Anticommuting sets for the Ising model in a tilted field on a triangle with a tail

Each site has a spin ½ with Pauli matrices X, Y, Z, and a string is a product of these. Enclose the lowest eigenvalue E₀ of
  (a) H = −2Z₁Z₂ − 2Z₁Z₃ − 2Z₂Z₃ − 2Z₃Z₄ − X₁ − X₂ − X₃ − X₄ − Z₁ − Z₂ − Z₃ − Z₄
  (b) H = −4Z₁Z₂ − Z₁Z₃ − Z₂Z₃ − 2Z₃Z₄ − 2X₁ − 2X₂ − 3X₃ − 5X₄ − Z₁ − Z₂ − Z₃ − Z₄

Bounds are rounded outwards (lower ones down, upper ones up). Percentages come from the rounded numbers as printed.

(a) Giving each term its own lowest eigenvalue, E₀ ≥ −16. These terms anticommute:
  Z₁Z₂ with X₁, X₂
  Z₁Z₃ with X₁, X₃
  Z₂Z₃ with X₂, X₃
  Z₃Z₄ with X₃, X₄
  X₁ with Z₁
  X₂ with Z₂
  X₃ with Z₃
  X₄ with Z₄
A sum Σ aP of mutually anticommuting strings squares to Σ a², so it is at least −√(Σ a²). Splitting the terms into such groups,
  −X₁ − 2Z₁Z₂ ≥ −√(1 + 4) = −√5
  −X₂ − 2Z₂Z₃ ≥ −√(1 + 4) = −√5
  −X₃ − 2Z₁Z₃ ≥ −√(1 + 4) = −√5
  −X₄ − 2Z₃Z₄ ≥ −√(1 + 4) = −√5
  −Z₁ − Z₂ − Z₃ − Z₄ ≥ −4 (term by term)
and E₀ ≥ −4 − 4√5 ≥ −12.9443.

Putting a = ⟨P⟩ gives Σ⟨P⟩² ≤ 1 on any such set. These inequalities can be added with weights, even where the sets overlap. The weighted sets
  1 × {X₁, Z₁}
  1 × {X₂, Z₂}
  2 × {Z₁Z₂, X₁}
  1 × {X₃, Z₃}
  2 × {Z₁Z₃, X₃}
  2 × {Z₂Z₃, X₂}
  1 × {X₄, Z₄}
  2 × {Z₃Z₄, X₄}
add up to 2⟨Z₁Z₂⟩² + 2⟨Z₁Z₃⟩² + 2⟨Z₂Z₃⟩² + 2⟨Z₃Z₄⟩² + 3⟨X₁⟩² + 3⟨X₂⟩² + 3⟨X₃⟩² + 3⟨X₄⟩² + ⟨Z₁⟩² + ⟨Z₂⟩² + ⟨Z₃⟩² + ⟨Z₄⟩² ≤ 12. By Cauchy–Schwarz, with each squared coupling divided by its coefficient in that sum,
  ⟨H⟩² ≤ 12·(4/2 + 4/2 + 4/2 + 4/2 + 1/3 + 1/3 + 1/3 + 1/3 + 1 + 1 + 1 + 1) = 160,
so E₀ ≥ −4√10 ≥ −12.6492.

For an upper bound, start from the state with Z₁ = Z₂ = Z₃ = Z₄ = 1. With c = cos θ and s = sin θ, U = exp(iθG/2) has U†PU = cP + i·sPG if P anticommutes with G. Apply U in turn for
  G = Z₃Y₄, c₁ = 24/25, s₁ = −7/25
  G = Y₂, c₂ = 40/41, s₂ = −9/41
  G = Y₁Z₃, c₃ = 40/41, s₃ = −9/41
Only products of the fixed strings have nonzero means in the starting state, so ⟨Z₁Z₂⟩ = c₂c₃ = 1600/1681, ⟨Z₁Z₃⟩ = ⟨Z₁⟩ = c₃ = 40/41, ⟨Z₂Z₃⟩ = ⟨Z₂⟩ = c₂ = 40/41, ⟨Z₃Z₄⟩ = ⟨Z₄⟩ = c₁ = 24/25, ⟨X₁⟩ = −s₃ = 9/41, ⟨X₂⟩ = −s₂ = 9/41, ⟨X₃⟩ = 0, ⟨X₄⟩ = −s₁ = 7/25, ⟨Z₃⟩ = 1. This gives ⟨H⟩ = −2·(1600/1681) − 2·(40/41) − 2·(40/41) − 2·(24/25) − 9/41 − 9/41 − 7/25 − 40/41 − 40/41 − 1 − 24/25 ≤ −12.3563.

Hence −12.6492 ≤ E₀ ≤ −12.3563, a gap of 2.4% of the trial energy's depth below the spectrum's mean (at 0). Numerically (uncertified) E₀ ≈ −12.4357, so the lower bound has 73% of the slack. In the numerical ground state the sets have Σ⟨P⟩² ≈ 1.00, 1.00, 0.96, 1.00, 0.96, 0.98, 1.00, 0.98. Equality in the bound would need, among other things, ⟨X₃⟩ ≈ 0.32, ⟨X₁⟩ ≈ 0.32 and ⟨X₂⟩ ≈ 0.32, where that state has 0.15, 0.20 and 0.20.

(b) Term by term, E₀ ≥ −24. Grouping the terms,
  −2X₁ − Z₁ ≥ −√(4 + 1) = −√5
  −2X₂ − 4Z₁Z₂ ≥ −√(4 + 16) = −2√5
  −3X₃ − Z₃ ≥ −√(9 + 1) = −√10
  −5X₄ − 2Z₃Z₄ ≥ −√(25 + 4) = −√29
  −Z₂ − Z₁Z₃ − Z₂Z₃ − Z₄ ≥ −4 (term by term)
and E₀ ≥ −4 − 3√5 − √10 − √29 ≥ −19.2557.

The weighted sets
  2 × {X₁, Z₁}
  2 × {X₂, Z₂}
  4 × {Z₁Z₂, X₁}
  4 × {Z₁Z₂, X₂}
  2 × {X₃, Z₃}
  2 × {Z₁Z₃, X₃}
  2 × {Z₂Z₃, X₃}
  3 × {X₄, Z₄}
  6 × {Z₃Z₄, X₄}
add up to 8⟨Z₁Z₂⟩² + 2⟨Z₁Z₃⟩² + 2⟨Z₂Z₃⟩² + 6⟨Z₃Z₄⟩² + 6⟨X₁⟩² + 6⟨X₂⟩² + 6⟨X₃⟩² + 9⟨X₄⟩² + 2⟨Z₁⟩² + 2⟨Z₂⟩² + 2⟨Z₃⟩² + 3⟨Z₄⟩² ≤ 27. By Cauchy–Schwarz,
  ⟨H⟩² ≤ 27·(16/8 + 1/2 + 1/2 + 4/6 + 4/6 + 4/6 + 9/6 + 25/9 + 1/2 + 1/2 + 1/2 + 1/3) = 300,
so E₀ ≥ −10√3 ≥ −17.3206.

For an upper bound, take these blocks side by side (unnormalized, with Z = 1 on ↑):
  6|↑↑⟩ + |↑↓⟩ + |↓↑⟩ + |↓↓⟩ on sites 1 and 2, with ⟨X₁⟩ = ⟨X₂⟩ = 14/39, ⟨Z₁⟩ = ⟨Z₂⟩ = ⟨Z₁Z₂⟩ = 35/39
  3|↑↑⟩ + 2|↑↓⟩ + |↓↑⟩ + |↓↓⟩ on sites 3 and 4, with ⟨X₃⟩ = 2/3, ⟨Z₃⟩ = 11/15, ⟨X₄⟩ = 14/15, ⟨Z₄⟩ = ⟨Z₃Z₄⟩ = 1/3
A term's mean is the product of its parts' means in the blocks. This gives ⟨H⟩ = −4·(35/39) − (35/39)·(11/15) − (35/39)·(11/15) − 2·(1/3) − 2·(14/39) − 2·(14/39) − 3·(2/3) − 5·(14/15) − 35/39 − 35/39 − 11/15 − 1/3 = −9674/585 ≤ −16.5367.

Hence −17.3206 ≤ E₀ ≤ −16.5367, a gap of 4.7% of the trial energy's depth below the spectrum's mean (at 0). Numerically E₀ ≈ −16.6311, so the lower bound has 88% of the slack. In the ground state the sets have Σ⟨P⟩² ≈ 0.98, 0.98, 0.91, 0.91, 0.98, 0.91, 0.91, 0.98, 0.96. Equality in the bound would need, among other things, ⟨X₃⟩ ≈ 0.78, ⟨X₁⟩ ≈ 0.52 and ⟨X₂⟩ ≈ 0.52, where that state has 0.65, 0.37 and 0.37.